Two bosons in a one-dimensional trap with a point barrier

Two identical bosons A of mass 1 move on a continuous line, each in a harmonic trap with ħ = ω = 1, at whose centre sits a fixed point barrier B. Pairs repel by gδ(x − x′), with g(AA) = 1 and g(AB) = 2. E is the third level of even parity.

Bounds are rounded outwards (lower ones down, upper ones up). Gaps come from the printed numbers.

In mass-scaled coordinates this is a plane oscillator, where a pair of reduced mass μ makes a δ line of strength γ = g√μ: 1√(1/2) = 0.70711 for AA and 2√1 = 2.0000 for AB. Each ordering fills a wedge of angle φ, with cos²φ = (1/2) × 1/1² = 1/2 (45.00°) for AAB and φ = 90° for ABA. Free levels are 1, 3, 3, 5, 5, 5, 7, 7, …, and hard cores on all three pairs give 3 + 180°/90.00° in ABA, so 3 ≤ E ≤ 5.

In the free states with (2, 0) and (0, 2) quanta along and across AA, √π V = 0.70711 × [[1, 0], [0, 1/2]] + 2 × 2.0000 × [[3/8, 3/8], [3/8, 3/8]] ≈ [[2.207, 1.500], [1.500, 1.854]], with eigenvalues 0.520 and 3.541, so first order estimates 3 + 3.541/√π = 4.998.

Weinstein weakens each line by letting it act on only n Hermite modes. With G their free resolvent, each negative eigenvalue of 1/γ + G(ε) is a level lifted above ε. Take ε = 3.79 and the mode exp(−x²/2), which leaves 3.29 for the motion across. On one line G = Γ(−1.395)/2Γ(−0.895) = −0.13274. Between lines √π G = Σⱼ C(2j, j) 4⁻ʲ cos²ʲφ/(2j + 1 − ε):
AA and AB: −1/2.79 − (1/4)/0.79 + (3/32)/1.21 + (5/128)/3.21 + (35/2048)/5.21 + …, so the whole series gives G = −0.32737
AB and the other AB: −1/2.79, so G = −0.20222.
On AA and the normalized sum of the AB modes (whose coupling to AA gains √2), 1/γ + G = [[1.41421 − 0.13274, −0.46297], [−0.46297, 0.50000 − 0.13274 − 0.20222]], with eigenvalues −0.0020 and 1.45. Of three free levels under 3.79, two can stay, so E ≥ 3.79. At 3.84, [[1.315, −0.440], [−0.440, 0.203]] lifts zero of three, too few.

Rayleigh–Ritz with polynomials in each wedge's polar coordinates gives upper bounds. Gaps are relative to the shift from 3, about 1.22.
n | trial functions | lower | upper | gap | time
1 | hard cores | 3.79 | 5.00 | 99% | 50 ms
2 | 15 | 4.02 | 4.42 | 33% | 50 ms
4 | 45 | 4.201 | 4.218 | 1.4% | 60 ms
8 | 91 | 4.2139 | 4.2174 | 0.29% | 90 ms
16 | 191 | 4.21636 | 4.21731 | 0.078% | 0.21 s
32 | 305 | 4.21701 | 4.21731 | 0.025% | 0.48 s
So 4.21701 ≤ E ≤ 4.21731. Eight modes give 4.018 without AA (whose trial ⟨V⟩ is 0.132) and 3.306 without AB (whose trial ⟨V⟩ is 0.523).

The same methods enclose the other low levels of this symmetry.
level | free | bounds (lower at n = 8) | all cores hard
lowest | 1 | [2.3543, 2.3556] | 1 + 180°/90.00° ≈ 3.000 in ABA
second | 3 | [3.296902, 3.296990] | 1 + 180°/45.00° ≈ 5.000 in AAB
fourth | 5 | [5.25631, 5.25651] | 3 + 180°/45.00° ≈ 7.000 in AAB
fifth | 5 | [6.04440, 6.04492] | 5 + 180°/90.00° ≈ 7.000 in ABA
sixth | 5 | [6.1163, 6.1221] | 1 + 540°/90.00° ≈ 7.000 in ABA

Scaling all couplings:
g(AA), g(AB) | lower at n = 16 | upper
0.1, 0.2 | 3.1899579 | 3.1899653
0.5, 1 | 3.77472 | 3.77510
2, 4 | 4.6089 | 4.6101
10, 20 | 4.92981 | 4.93036